Second-order bounds on the π population of C3 in maleimide

Maleimide, C₄H₃NO₂, is the planar ring NH–C(O)–CH–CH–C(O), numbered 1 to 5 in that order, with O6 on C2 and O7 on C5. The ring atoms lie on a circle in the yz plane, with z pointing from its centre to N1 and numbers increasing from +z towards +y, and outside bonds are radial. Its bonds, and their symmetric copies, are N1–C2 = 1.40, C2–C3 = 1.50, C3–C4 = 1.35, C2–O6 = 1.21, N–H = 1.01 and C–H = 1.09 Å. Ĥ is the Coulomb Hamiltonian of 8 π electrons (42 more are frozen) in 7 orbitals: π₁² π₂² π₃² π₄² of Hartree–Fock (RHF) in cc-pVDZ, and the 3 virtual π combinations closest to the STO-3G space. Its rounded integrals define a finite-basis problem, not the continuum one. Energies are in Eh, with totals counted from E(RHF) = −357.433 Eh. The Fock levels are π₁ −0.644 (30% on N1), π₂ −0.551 (31% each on O6 and O7), π₃ −0.433 (54% on N1), π₄ −0.422 (42% each on C3 and C4), π₅ 0.111 (21% each on C3 and C4), π₆ 0.313 (30% each on C2 and C5) and π₇ 0.340 (28% each on C3 and C4). Percentages are uncertified weights of orbitals on atoms and, below, of vectors in excitations i → a of the RHF determinant (only the largest are listed).

ψ is the lowest of 254 ¹A₁ states (in C₂v), and A is the π population of C3, the number of electrons in its atomic orbital, averaged over its C₂v images. Operators are projected on these states. Atomic orbitals are the valence STO-3G functions, projected on the active orbitals and Löwdin-orthogonalized. Enclose ⟨A⟩ in ψ with a width quadratic in the error of the trial states φ: the normalized Møller–Plesset wavefunctions through a given order. A sharp floor under the second level may be used. Bounds are rounded outwards. Widths are taken from the printed bounds; other table entries, intermediate steps and diagnostics use unrounded values.

As exceptions, shares of the width and ratios quoted in the text come from the printed numbers. The bound s on the sine of φ's angle to ψ is rounded up.

The one-electron matrix of A has the rounded eigenvalues 0 (×5), 0.5 (×2). Filling the unrounded ones from either end with 4 pairs gives A₋ = 0 ≤ A ≤ A₊ = 2. The second ¹A₁ level (33% π₂ → π₅), rounded down, is β = 0.297. A verified Cholesky factorization of Ĥ − β plus a rank-one term proves that only ψ lies below it (this step needs the whole matrix, and is not timed below). Let E and a be the means in φ, r = (Ĥ − E)φ, σ = ‖r‖ and f = (A − a)φ. By Temple and Eckart, the sine of φ's angle to ψ is at most s = σ/√(σ² + (β − E)²).

For x ⊥ φ, subtracting [Ĥ, |x⟩⟨φ| − |φ⟩⟨x|] from A leaves ⟨A⟩ unchanged since ψ is an eigenstate (the hypervirial theorem). In φ, the mean becomes a′ = a − 2⟨r, x⟩ and the spread ρ = ‖f − Kx‖, where K is Ĥ − E projected off φ. Splitting ψ along and across φ then puts ⟨A⟩ between a′ ∓ 2sρ + s²(A∓ − a′ ∓ 2σ‖x‖), and solving Kx ≈ f removes the term linear in s.

Order 4 has E = −0.0750 and σ = 0.01541, so s = 0.01541/√(0.01541² + 0.3720²) ≈ 0.0414. It has a = 0.96941, ‖f‖ = 0.1619 and ⟨r, f⟩ = −0.000138. On f, K has mean 0.56997 and root mean square 0.57727, so the best multiple is x = (0.56997/0.57727²) f = 1.71 f, with ρ = 0.1619×√(1 − (0.56997/0.57727)²) ≈ 0.0257. With x minimizing ρ among m vectors f, Kf, …:
m | ms | ρ | ‖x‖ | a′ | 2sρ | lower | upper
0 | – | 0.162 | 0 | 0.96941 | 0.0134 | 0.954 | 0.985
1 | 1 | 0.0257 | 0.277 | 0.96988 | 0.00212 | 0.9660 | 0.9738
2 | 4 | 0.00986 | 0.289 | 0.97012 | 0.000816 | 0.9676 | 0.9728
4 | 8 | 0.00188 | 0.293 | 0.97021 | 0.000156 | 0.9683 | 0.9722
8 | 11 | 0.000127 | 0.293 | 0.97021 | 1.05×10⁻⁵ | 0.9685 | 0.9721
16 | 16 | 5.27×10⁻⁷ | 0.293 | 0.97021 | 4.36×10⁻⁸ | 0.9685 | 0.9720

At m = 4 the bounds are 0.97021 − 0.000156 − 0.00171×(0.970 + 0.0090) and 0.97021 + 0.000156 + 0.00171×(1.030 + 0.0090). The two terms in ρ are then 8.0% of the width, against 86% at m = 0. The last x is 66% π₄ → π₆, 10% π₂ → π₅ and 7.7% π₂ → π₇, and its largest contributions to a′ − a are 0.00028 (π₄ → π₆), 0.00014 (π₂ → π₅) and 9.1×10⁻⁵ (π₂² π₄ → π₅² π₆).

Diagonalization gives 0.970212, from which these errors are counted. Each row uses the first m within 15% of its best width, and the last column divides its width by 0.00807, the distance from RHF's 0.96214 to the uncertified true 0.97021 (A₋ or A₊ marks a bound no better than that):
φ | dimension | σ | s | error of a | of the last a′ | width at m = 0 | m used | lower | upper | relative width
RHF | 1 | 0.257 | 0.654 | −0.0081 | 0.0016 | 1.4 | 1 | 0.4 | 1.6 | 150
order 1 | 49 | 0.108 | 0.289 | −0.0075 | 0.00041 | 0.37 | 2 | 0.87 | 1.07 | 25
order 2 | 218 | 0.0537 | 0.144 | −0.0042 | 7.9×10⁻⁵ | 0.15 | 4 | 0.948 | 0.994 | 5.7
order 3 | 254 | 0.0286 | 0.0768 | −0.0020 | 7.4×10⁻⁶ | 0.063 | 4 | 0.964 | 0.977 | 1.6
order 4 | 254 | 0.0154 | 0.0414 | −0.00081 | −1.3×10⁻⁶ | 0.031 | 4 | 0.9683 | 0.9722 | 0.48
order 6 | 254 | 0.00420 | 0.0113 | −6.5×10⁻⁵ | −3.2×10⁻⁷ | 0.0077 | 8 | 0.97008 | 0.97035 | 0.033
order 8 | 254 | 0.00104 | 0.00280 | 1.7×10⁻⁵ | −2.4×10⁻⁸ | 0.0019 | 8 | 0.970203 | 0.970221 | 0.0022

From order 1 to order 8, s falls 100-fold, the plain width 190-fold and the corrected one 11000-fold. The RHF value, 0.9621381, is first excluded by order 3, and order 8 proves that correlation in this space raises ⟨A⟩ by 0.008064 to 0.008083. Of the uncertified shift, 0.00807, changes of occupation (chiefly π₂ −0.048, π₄ −0.076, π₅ +0.092, π₆ +0.041 and π₇ +0.046) supply 0.00040. The other 0.00767 is off-diagonal, A_pq times the density matrix, with its largest terms from π₄–π₆ (2×0.102×0.0349 ≈ 0.0071), π₂–π₅ (2×0.0354×0.0507 ≈ 0.0036) and π₅–π₇ (2×0.245×0.00537 ≈ 0.0026).